LiH₄⁶⁺ as a trigonal bipyramid: a lower bound from the local energy of a combination of Slater functions

An electron moves around these fixed nuclei, with positions (x, y, z) in bohr:
  1: charge 3 at (0.075, 0, 0)
  2: charge 1 at (−0.618, 0.4, 0)
  3: charge 1 at (−0.618, −0.4, 0)
  4: charge 1 at (−0.387, 0, 0.656)
  5: charge 1 at (−0.387, 0, −0.656)
E is the ground-state energy. In atomic units, without the constant repulsion between the nuclei, H = −∇²/2 + V, where V is the sum over the nuclei of −(charge)/(distance from the nucleus). Write Δ for ∇².
A variational calculation with many Gaussians gives E ≈ −9.701 (computed). The task is to prove a lower bound without a basis set.

Terms that are alike share a coefficient, and are written as sums:
  Σ is over all the nuclei
  Σ_A is over nucleus 1
  Σ_B is over nuclei 2 and 3
  Σ_K is over the pairs (1, 2) and (1, 3), 0.80 apart
  Σ_L is over the pairs (1, 4) and (1, 5), 0.80 apart
  Σ_M is over the pair (2, 3), 0.80 apart
  Σ_N is over the pairs (2, 4), (2, 5), (3, 4) and (3, 5), 0.80 apart
  Σ_T is over the triple (1, 2, 3)
  Σ_U is over the triples (1, 2, 4), (1, 2, 5), (1, 3, 4) and (1, 3, 5)
Inside a sum, a, b and d are the electron's distances from the first, second and third nucleus. So |∇a| = 1 and Δa = 2/a, and c = ∇a·∇b is the cosine of the angle between the directions to the two nuclei. Also r² = x² + y² + z².

For a positive function P, which may have cusps but no kink across a surface, the local energy of φ = P is
  W = Hφ/φ = V − ΔP/(2P).
For any state ψ, integration by parts gives ⟨ψ|H − W|ψ⟩ = ∫|∇ψ − ψ∇φ/φ|²/2 ≥ 0, so E ≥ inf W (Barta's inequality). If P is a linear combination of fixed functions, W ≥ a given bound is one linear constraint on the coefficients for each point, so the best bound comes from linear programs, and needs no integrals. Only a few constraints are active. Adding a multiple of f to P changes W at the rate ((V − W)f − Δf/2)/P. The sum of these rates, weighted by the active constraints' Lagrange multipliers, is the rate at which the best bound starts to change, so it gives the coefficient's sign. The exception is an f that outgrows P far away, as a negative coefficient would then make P negative. Limits are for ε → 0⁺. Where W diverges, the constraint is that its leading coefficient is not negative, and the rates are those of that coefficient. The rates use the printed coefficients. Multipliers and optimized values are only computed. The multipliers add up to 1, apart from those where W diverges, and negligible ones are left out. “Proved” means that P > 0 and W ≥ the bound were verified for all configurations by interval arithmetic on boxes, with 1/r as a coordinate far away, and with each pole bounded through its coefficient. Proved bounds are rounded down, and the gaps and their percentages come from the bounds and E as printed.

Far away, W tends to −k²/2 if P falls off as exp(−kr), so the bound can only approach E if k ≤ √(−2E) ≈ 4.40. Start with equal orbitals on all the nuclei, P = Σ(exp(−3.9a)). At a nucleus, W has a pole with coefficient 3.9/P minus the charge. For one nucleus of each kind:
  nucleus 1: P ≈ 1.176, coefficient 0.316
  nucleus 2: P ≈ 1.176, coefficient 2.316
  nucleus 4: P ≈ 1.137, coefficient 2.430
No pole is negative, and E ≥ −14.7 is proved, which leaves a gap of 5.0 to the computed E. W is lowest at (−0.2, 0, 0), 0.28 from nucleus 1, which is constraint (1).

Each new term comes from a scan of simple ones, with exponents and constants sized from the variational calculation. Every candidate in turn is added, with all the coefficients roughly optimized, and is set aside if that fails or makes them very large. One of the rest is picked by how close its bound comes to the computed E, with a penalty for a long formula. The other candidates shown are sampled afterwards, favouring those that gain, but leaving out any that beat it or nearly tie. Pairs of the candidates shown are tried too, though some may be skipped. A pair is kept only if it looks clearly better than those tried that include the term picked and have no tiny coefficient. The search also tries dropping a term that it added earlier. These tries are reported only when they are adopted.

Round 1. About 140 candidates are tried for a term βf, including these:
  f = exp(−6√(0.2 + r²)), Δf = (36r²/(0.2 + r²) + 6r²/((0.2 + r²)√(0.2 + r²)) − 18/√(0.2 + r²)) exp(−6√(0.2 + r²)).
  f = x exp(−3.9√(0.2 + r²))/(0.2 + r²), Δf = (−19.5x/((0.2 + r²)√(0.2 + r²)) − 10x/(0.2 + r²)² + 15.21r²x/(0.2 + r²)² + 19.5r²x/((0.2 + r²)²√(0.2 + r²)) + 8r²x/(0.2 + r²)³) exp(−3.9√(0.2 + r²)).
  f = Σ_N(b exp(−3.9a)), Δf = Σ_N((2/b − 7.8b/a + 15.21b − 7.8c) exp(−3.9a)). It outgrows P far away, so β ≥ 0.
  f = Σ_L(b exp(−3.9a)), Δf = Σ_L((2/b − 7.8b/a + 15.21b − 7.8c) exp(−3.9a)). It outgrows P far away, so β ≥ 0.
  f = Σ_K(exp(−3.12a − 0.78b)), Δf = Σ_K((−6.24/a − 1.56/b + 0.6084(17 + 8c)) exp(−3.12a − 0.78b)).
  f = Σ_T((a + b + d) exp(−1.3a − 1.3b − 1.3d)). It outgrows P far away, so β ≥ 0.
  f = Σ_M(exp(−3.9b)/(1 + a) + exp(−3.9a)/(1 + b)), Δf = Σ_M((−7.8/(a(1 + b)) + 15.21/(1 + b) − 2/(b(1 + b)²) + 7.8c/(1 + b)² + 2/(1 + b)³) exp(−3.9a) + (−7.8/(b(1 + a)) + 15.21/(1 + a) − 2/(a(1 + a)²) + 7.8c/(1 + a)² + 2/(1 + a)³) exp(−3.9b)).
With all the coefficients optimized again:
  f | rate at (1) | best β | bound
  exp(−6√(0.2 + r²)) | 0.90 | 1.9 | −13.4
  x exp(−3.9√(0.2 + r²))/(0.2 + r²) | −5.5 | −0.41 | −13.1
  Σ_N(b exp(−3.9a)) | −1.9 | no gain (meaning under about 1% of what is left to gain)
  Σ_L(b exp(−3.9a)) | 0.17 | no gain
  Σ_K(exp(−3.12a − 0.78b)) | 5.2 | 6.2 | −11.3
  Σ_T((a + b + d) exp(−1.3a − 1.3b − 1.3d)) | 0.54 | 0.36 | −14.6
  Σ_M(exp(−3.9b)/(1 + a) + exp(−3.9a)/(1 + b)) | −0.55 | −0.52 | −14.5
Keep Σ_K(exp(−3.12a − 0.78b)), so that P = Σ(exp(−3.9a)) + β Σ_K(exp(−3.12a − 0.78b)).
With β = 6, E ≥ −11.34 is proved, which leaves a gap of 1.6.
At the optimum, the active constraint is:
  (1) (−0.5, 0, 0.31), 0.36 from nucleus 4: multiplier 1

Round 2. About 140 candidates are tried for a term γf, including these:
  f = Σ_L(b² exp(−3.9a)), Δf = Σ_L((6 − 7.8b²/a + 15.21b² − 15.6bc) exp(−3.9a)). It outgrows P far away, so γ ≥ 0.
  f = Σ_M(b² exp(−3.9a) + a² exp(−3.9b)), Δf = Σ_M((6 − 7.8b²/a + 15.21b² − 15.6bc) exp(−3.9a) + (6 − 7.8a²/b + 15.21a² − 15.6ac) exp(−3.9b)). It outgrows P far away, so γ ≥ 0.
  f = exp(−3.9√(0.5 + r²)), Δf = (15.21r²/(0.5 + r²) + 3.9r²/((0.5 + r²)√(0.5 + r²)) − 11.7/√(0.5 + r²)) exp(−3.9√(0.5 + r²)).
  f = Σ_U(exp(−1.3a − 1.3b − 1.3d)).
  f = Σ_A(a² exp(−3.9a)), Δf = Σ_A((6 − 23.4a + 15.21a²) exp(−3.9a)). It outgrows P far away, so γ ≥ 0.
  f = Σ_U(abd exp(−1.3a − 1.3b − 1.3d)). It outgrows P far away, so γ ≥ 0.
With all the coefficients optimized again:
  f | rate at (1) | best γ | bound
  Σ_L(b² exp(−3.9a)) | −0.23 | no gain
  Σ_M(b² exp(−3.9a) + a² exp(−3.9b)) | −0.64 | no gain
  exp(−3.9√(0.5 + r²)) | 0.025 | 6.1 | −11.20
  Σ_U(exp(−1.3a − 1.3b − 1.3d)) | 0.99 | 1.2 | −10.61
  Σ_A(a² exp(−3.9a)) | 0.048 | 5.0 | −11.13
  Σ_U(abd exp(−1.3a − 1.3b − 1.3d)) | 0.025 | no gain
Keep Σ_U(exp(−1.3a − 1.3b − 1.3d)), so that P = Σ(exp(−3.9a)) + β Σ_K(exp(−3.12a − 0.78b)) + γ Σ_U(exp(−1.3a − 1.3b − 1.3d)).
With γ = 1 and β = 6.4, E ≥ −10.63 is proved, which leaves a gap of 0.93.
At the optimum, the active constraints are:
  (1) (−0.69, 0, 0.16), 0.44 from nuclei 2 and 3: multiplier 0.6
  (2) (0.2, 0, 0), 0.13 from nucleus 1: multiplier 0.4

Round 3. So far k = 3.9. Try other values in P = Σ(exp(−ka)) + β Σ_K(exp(−0.8ka − 0.2kb)) + γ Σ_U(exp(−ka/3 − kb/3 − kd/3)), with k/3 rounded up to two digits, optimizing the coefficients for each:
  k = 3.1: −15.46
  k = 3.5: −12.41
  k = 3.8: −10.78
  k = 3.9: −10.61
  k = 4.1: −10.69
  k = 4.4: −11.28
So k stays at 3.9.

Round 4. About 140 candidates are tried for a term δf, including these:
  f = x² exp(−6√(0.2 + r²)), Δf = (2 + 36r²x²/(0.2 + r²) + 6r²x²/((0.2 + r²)√(0.2 + r²)) − 42x²/√(0.2 + r²)) exp(−6√(0.2 + r²)).
  f = Σ_B(a exp(−10a)), Δf = Σ_B((2/a − 40 + 100a) exp(−10a)).
  f = Σ_L(exp(−1.95a − 1.95b)/(a + b)), Δf = Σ_L((−3.9/(a(a + b)) − 3.9/(b(a + b)) + 7.605(1 + c)/(a + b) − 2/(a(a + b)²) − 2/(b(a + b)²) + 7.8(1 + c)/(a + b)² + 4(1 + c)/(a + b)³) exp(−1.95a − 1.95b)).
  f = Σ_A(exp(−3.9a)), Δf = Σ_A((15.21 − 7.8/a) exp(−3.9a)).
  f = Σ_L(b exp(−3.9a)). It outgrows P far away, so δ ≥ 0.
With all the coefficients optimized again:
  f | rates at (1), (2) | weighted sum | best δ | bound
  x² exp(−6√(0.2 + r²)) | 0.013, −0.0016 | 0.0072 | 4.1 | −10.59
  Σ_B(a exp(−10a)) | −0.067, −0.0018 | −0.041 | −4.5 | −10.55
  Σ_L(exp(−1.95a − 1.95b)/(a + b)) | −0.16, −0.37 | −0.24 | no gain
  Σ_A(exp(−3.9a)) | −0.094, 0.66 | 0.21 | 19 | −10.16
  Σ_L(b exp(−3.9a)) | −0.12, 1.5 | 0.53 | 5.7 | −10.28
Keep Σ_A(exp(−3.9a)), so that P = Σ(exp(−3.9a)) + β Σ_K(exp(−3.12a − 0.78b)) + γ Σ_U(exp(−1.3a − 1.3b − 1.3d)) + δ Σ_A(exp(−3.9a)).
With δ = 20, γ = 16 and β = 20, E ≥ −10.17 is proved, which leaves a gap of 0.47.
At the optimum, the active constraints are:
  (1) (0.13, 0, 0.39), 0.39 from nucleus 1: multiplier 0.92
  (2) (−0.8, 0.29, 0), 0.21 from nucleus 2: multiplier 0.08

Round 5. About 140 candidates are tried for a term ηf, including these:
  f = Σ_B(exp(−3.9a)/(1 + a)), Δf = Σ_B((−7.8/(a(1 + a)) + 15.21/(1 + a) − 2/(a(1 + a)²) + 7.8/(1 + a)² + 2/(1 + a)³) exp(−3.9a)).
  f = Σ_K(exp(−3.9a − 1.95b)), Δf = Σ_K((−7.8/a − 3.9/b + 3.8025(5 + 4c)) exp(−3.9a − 1.95b)).
  f = Σ_B(exp(−3.9a)/(0.5 + a)), Δf = Σ_B((−7.8/(a(0.5 + a)) + 15.21/(0.5 + a) − 2/(a(0.5 + a)²) + 7.8/(0.5 + a)² + 2/(0.5 + a)³) exp(−3.9a)).
  f = exp(−3.9√(0.2 + r²)), Δf = (15.21r²/(0.2 + r²) + 3.9r²/((0.2 + r²)√(0.2 + r²)) − 11.7/√(0.2 + r²)) exp(−3.9√(0.2 + r²)).
With all the coefficients optimized again:
  f | rates at (1), (2) | weighted sum | best η | bound
  Σ_B(exp(−3.9a)/(1 + a)) | −0.014, 0.47 | 0.025 | no gain
  Σ_K(exp(−3.9a − 1.95b)) | −0.018, −0.016 | −0.018 | −12 | −9.95
  Σ_B(exp(−3.9a)/(0.5 + a)) | −0.021, 0.72 | 0.038 | no gain
  exp(−3.9√(0.2 + r²)) | 0.016, −0.011 | 0.014 | 15 | −10.00
Keep Σ_K(exp(−3.9a − 1.95b)), so that P = Σ(exp(−3.9a)) + β Σ_K(exp(−3.12a − 0.78b)) + γ Σ_U(exp(−1.3a − 1.3b − 1.3d)) + δ Σ_A(exp(−3.9a)) + η Σ_K(exp(−3.9a − 1.95b)).
With η = −12, δ = 16, γ = 13.6 and β = 21.4, E ≥ −9.95 is proved, which leaves a gap of 0.25.
At the optimum, the active constraints are:
  (1) (0.07, 0, 0.22), 0.22 from nucleus 1: multiplier 0.35
  (2) (−0.76, 0.18, 0), 0.26 from nucleus 2: multiplier 0.27
  (3) (−0.79, 0, 0), 0.44 from nuclei 2 and 3: multiplier 0.26
  (4) (−0.1, 0.07, 0), 0.19 from nucleus 1: multiplier 0.12

Round 6. About 140 candidates are tried for a term ζf, including these:
  f = Σ_U(abd exp(−1.3a − 1.3b − 1.3d)). It outgrows P far away, so ζ ≥ 0.
  f = Σ_L((b − a) exp(−3.9b)), Δf = Σ_L((−2/a + 2/b − 7.8(b − a)/b + 7.8(c − 1) + 15.21(b − a)) exp(−3.9b)).
  f = Σ_B(a³ exp(−3.9a)), Δf = Σ_B((12a − 31.2a² + 15.21a³) exp(−3.9a)). It outgrows P far away, so ζ ≥ 0.
  f = Σ_L((a² − b²) exp(−10a)), Δf = Σ_L((−60a + 20b²/a + 100a² − 100b² + 40bc) exp(−10a)).
  f = y² exp(−3.9√(0.2 + r²))/(0.2 + r²), Δf = (2/(0.2 + r²) − 27.3y²/((0.2 + r²)√(0.2 + r²)) − 14y²/(0.2 + r²)² + 15.21r²y²/(0.2 + r²)² + 19.5r²y²/((0.2 + r²)²√(0.2 + r²)) + 8r²y²/(0.2 + r²)³) exp(−3.9√(0.2 + r²)).
  f = y² exp(−3.9√(0.5 + r²))/(0.5 + r²), Δf = (2/(0.5 + r²) − 27.3y²/((0.5 + r²)√(0.5 + r²)) − 14y²/(0.5 + r²)² + 15.21r²y²/(0.5 + r²)² + 19.5r²y²/((0.5 + r²)²√(0.5 + r²)) + 8r²y²/(0.5 + r²)³) exp(−3.9√(0.5 + r²)).
  f = Σ_K((a − b)² exp(−1.95a − 1.95b)), Δf = Σ_K((4(a − b)/a − 3.9(a − b)²/a − 4(a − b)/b − 3.9(a − b)²/b + 4(1 − c) + 7.605(1 + c)(a − b)²) exp(−1.95a − 1.95b)).
With all the coefficients optimized again:
  f | rates at (1), (2), (3), (4) | weighted sum | best ζ | bound
  Σ_U(abd exp(−1.3a − 1.3b − 1.3d)) | −0.038, −0.019, 0.011, −0.043 | −0.021 | no gain
  Σ_L((b − a) exp(−3.9b)) | 0.016, 0.030, 0.031, 0.0077 | 0.023 | 0.23 | −9.941
  Σ_B(a³ exp(−3.9a)) | −0.013, −0.035, −0.019, −0.016 | −0.021 | no gain
  Σ_L((a² − b²) exp(−10a)) | 0.089, 0.00023, 0.00017, 0.15 | 0.049 | 0.26 | −9.935
  y² exp(−3.9√(0.2 + r²))/(0.2 + r²) | −0.026, −0.0047, −0.0055, −0.022 | −0.014 | −0.96 | −9.937
  y² exp(−3.9√(0.5 + r²))/(0.5 + r²) | −0.0046, −0.0017, −0.0022, −0.0040 | −0.0031 | −16 | −9.908
  Σ_K((a − b)² exp(−1.95a − 1.95b)) | 0.021, 0.040, −0.0024, 0.0016 | 0.018 | 3.6 | −9.923
Keep y² exp(−3.9√(0.5 + r²))/(0.5 + r²), so that P = Σ(exp(−3.9a)) + β Σ_K(exp(−3.12a − 0.78b)) + γ Σ_U(exp(−1.3a − 1.3b − 1.3d)) + δ Σ_A(exp(−3.9a)) + η Σ_K(exp(−3.9a − 1.95b)) + ζy² exp(−3.9√(0.5 + r²))/(0.5 + r²).
With ζ = −16, η = −12, δ = 14, γ = 12.5 and β = 21.1, E ≥ −9.92 is proved, which leaves a gap of 0.22.
At the optimum, the active constraints are:
  (1) (−0.78, 0.13, 0), 0.31 from nucleus 2: multiplier 0.56
  (2) (0.01, 0.16, 0), 0.17 from nucleus 1: multiplier 0.24
  (3) (0.03, 0.38, 0), 0.38 from nucleus 1: multiplier 0.18
  (4) (0.17, 0, 0), 0.095 from nucleus 1: multiplier 0.02

Round 7. About 140 candidates are tried for a term κf, including these:
  f = Σ_M(exp(−1.95a − 1.95b)/(a + b)), Δf = Σ_M((−3.9/(a(a + b)) − 3.9/(b(a + b)) + 7.605(1 + c)/(a + b) − 2/(a(a + b)²) − 2/(b(a + b)²) + 7.8(1 + c)/(a + b)² + 4(1 + c)/(a + b)³) exp(−1.95a − 1.95b)).
  f = Σ_A(a exp(−3.9a)), Δf = Σ_A((2/a − 15.6 + 15.21a) exp(−3.9a)). It outgrows P far away, so κ ≥ 0.
  f = Σ_K((a + b)² exp(−1.95a − 1.95b)), Δf = Σ_K((4(a + b)/a − 3.9(a + b)²/a + 4(a + b)/b − 3.9(a + b)²/b + 4(1 + c) − 15.6(1 + c)(a + b) + 7.605(1 + c)(a + b)²) exp(−1.95a − 1.95b)). It outgrows P far away, so κ ≥ 0.
  f = Σ_M((a − b)² exp(−1.95a − 1.95b)), Δf = Σ_M((4(a − b)/a − 3.9(a − b)²/a − 4(a − b)/b − 3.9(a − b)²/b + 4(1 − c) + 7.605(1 + c)(a − b)²) exp(−1.95a − 1.95b)).
With all the coefficients optimized again:
  f | rates at (1), (2), (3), (4) | weighted sum | best κ | bound
  Σ_M(exp(−1.95a − 1.95b)/(a + b)) | 0.37, −0.023, −0.014, −0.020 | 0.20 | 0.27 | −9.864
  Σ_A(a exp(−3.9a)) | −0.0051, −0.032, 0.022, −0.15 | −0.0096 | no gain
  Σ_K((a + b)² exp(−1.95a − 1.95b)) | 0.0738, −0.146, −0.00920, −0.239 | −0.00015 | no gain
  Σ_M((a − b)² exp(−1.95a − 1.95b)) | −0.068, −0.0029, −0.0028, −0.00094 | −0.039 | −1.0 | −9.867
Keep Σ_M(exp(−1.95a − 1.95b)/(a + b)), so that P = Σ(exp(−3.9a)) + β Σ_K(exp(−3.12a − 0.78b)) + γ Σ_U(exp(−1.3a − 1.3b − 1.3d)) + δ Σ_A(exp(−3.9a)) + η Σ_K(exp(−3.9a − 1.95b)) + ζy² exp(−3.9√(0.5 + r²))/(0.5 + r²) + κ Σ_M(exp(−1.95a − 1.95b)/(a + b)).
With κ = 0.3, ζ = −14, η = −12, δ = 13, γ = 11.4 and β = 21.6, E ≥ −9.866 is proved, which leaves a gap of 0.17.

In all, P = Σ(exp(−3.9a)) + 21.6 Σ_K(exp(−3.12a − 0.78b)) + 11.4 Σ_U(exp(−1.3a − 1.3b − 1.3d)) + 13 Σ_A(exp(−3.9a)) − 12 Σ_K(exp(−3.9a − 1.95b)) − 14y² exp(−3.9√(0.5 + r²))/(0.5 + r²) + 0.3 Σ_M(exp(−1.95a − 1.95b)/(a + b))
gives E ≥ −9.866. The gap is 1.7% of the binding energy, −E.